The best order of 7 unequal inverse-square repellers on a ring

7 classical particles move on a circle of radius 1: 1 of kind A (charge q = 1), 4 of kind B (charge q = 2), 1 of kind C (charge q = 4) and 1 of kind D (charge q = 6). A pair at chord distance r adds qq′/r². Find the order in the ground state, and enclose its energy E₀.

Bounds, including the cost of other orders, are rounded outwards (lower ones down, upper ones up), and the closest rival's energy down and its slack up. Percentages come from the printed bounds.

Clusters first. Each pair is best off diametrically opposite, which gives AB 4 × 0.5, AC 1 × 1, AD 1 × 1.5, BB 6 × 1, BC 4 × 2, BD 4 × 3, CD 1 × 6. So E₀ ≥ 36.5. The sum of a triple's three such pair energies has the minimum (certified as below) ABB 2.618 (×6), ABC 4.448 (×4), ABD 6.204 (×4), ACD 10.364 (×1), BBB 4.000 (×4), BBC 6.562 (×6), BBD 9.000 (×6), BCD 14.186 (×4). Each pair lies in 5 triples, and dividing the total by 5 gives E₀ ≥ 46.95. The 35 clusters of 4, divided by 10, give 57.25. The 21 clusters of 5, divided by 10, give 67.62.

In a fixed cyclic order a pair's angle θ stays between 0 and 2π, and with r = 2 sin(θ/2) its energy has a second derivative of at least (1/8)qq′. Under shifts δ with Σqδ = 0, the pairs' Taylor terms ½ × (1/8)qq′(δ − δ′)² add up to (19/16)Σqδ², as Σq = 19. So trial angles with net torques G (per radian) bound their whole order by E ≥ E_trial − Σ (4/19)G²/q. Take ABCBBBD at 0, 38.92, 94.82, 150.6, 196.23, 242.16, 305.78 degrees. For each later particle, a row gives the distance, the pair energy and the torque on that particle, each calculated from the angles.
A₁ | 0.6663, 4.5049895, 12.74998 | 1.4724, 1.8449747, 1.69595 | 1.9345, 0.5344125, 0.1402 | 1.98, 0.5101657, −0.07274 | 1.7129, 0.6816614, −0.41088 | 0.9114, 7.2232506, −14.1094
B₂ | 0.9374, 9.1041307, 17.15849 | 1.6549, 1.4604698, 0.99104 | 1.9609, 1.040255, 0.20871 | 1.959, 1.0422855, −0.21433 | 1.4524, 5.6884121, −5.38491
C₃ | 0.9356, 9.140184, 17.27009 | 1.5478, 3.3393764, 2.73276 | 1.9193, 2.171685, 0.63628 | 1.9274, 6.4602034, −1.78914
B₄ | 0.7755, 6.6509073, 15.8103 | 1.4333, 1.9469954, 1.89469 | 1.9533, 3.1452624, 0.69211
B₅ | 0.7803, 6.568936, 15.50176 | 1.6338, 4.4956302, 3.17426
B₆ | 1.0542, 10.7976297, 17.40801
particle | G | slack
A₁ | 0.00689 | 1.0×10⁻⁵
B₂ | −0.00902 | 8.6×10⁻⁶
C₃ | 0.00445 | 1.0×10⁻⁶
B₄ | 0.00423 | 1.9×10⁻⁶
B₅ | 0.00301 | 9.5×10⁻⁷
B₆ | −0.00049 | 2.5×10⁻⁸
D₇ | −0.00907 | 2.9×10⁻⁶
The rows' pair energies sum to 15.2994544 + 18.3355531 + 21.1114488 + 11.7431651 + 11.0645662 + 10.7976297. The minimum for ABCBBBD is therefore in [88.351791, 88.351818].

trial for ABCBBBD | lower | upper | gap/E₀
equal spacing | −19 | 92 | 126%
equilibrium rounded to 5° | 87.2 | 88.5 | 1.5%
equilibrium rounded to 1° | 88.15 | 88.36 | 0.24%
equilibrium rounded to 0.1° | 88.3493 | 88.3519 | 0.0029%
Measured from the final upper bound, the cluster bounds leave 59%, 47%, 35% and 23%.

The closest rival, ABBCBBD, taken at 0, 38.54, 84.07, 139.85, 195.87, 242.24, 306.03, has the torques 0.0076, −0.0128, 0.014, −0.0082, −0.006, 0.0132, −0.0079, so it can't go below its energy less its slack, 88.35860 − 0.00008 = 88.35852. Certifying all 15 orders (up to rotation and reflection) at their equilibria, in interval arithmetic, took 0.03 s.
rank | order | spacings, each to the nearest degree | E, at least
1 | ABCBBBD | 39, 56, 56, 46, 46, 64, 54 | 88.351816
2 | ABBCBBD | 39, 46, 56, 56, 46, 64, 54 | 88.35860
3 | ACBBBBD | 49, 56, 45, 45, 46, 64, 55 | 88.3921
4 | ABDBBBC | 39, 64, 64, 46, 46, 56, 47 | 88.491
5 | ABBBCBD | 38, 45, 45, 56, 57, 64, 54 | 88.498
6 | ABBDBBC | 38, 46, 64, 64, 46, 56, 47 | 88.528
7 | ABBBDBC | 38, 45, 46, 64, 64, 57, 47 | 88.671
8 | ABCBBDB | 38, 55, 56, 46, 64, 63, 38 | 88.684
9 | ABBCBDB | 37, 45, 56, 57, 64, 63, 38 | 88.856
10 | ABBDBCB | 37, 45, 63, 64, 57, 55, 37 | 88.887
11 | ABBBBCD | 38, 45, 45, 45, 56, 77, 54 | 89.068
12 | ABBBBDC | 38, 45, 45, 46, 64, 77, 47 | 89.224
13 | ABBBCDB | 37, 45, 45, 56, 77, 63, 38 | 89.44
14 | ABBBDCB | 37, 45, 46, 63, 77, 56, 37 | 89.47
15 | ABBCDBB | 37, 45, 56, 77, 63, 45, 37 | 89.50
The first equilibrium's energy is at most 88.351817. So 88.351816 ≤ E₀ ≤ 88.351817, and the ground state is ABCBBBD. Any inequivalent order costs at least 0.0067 more, about 0.0076% of E₀.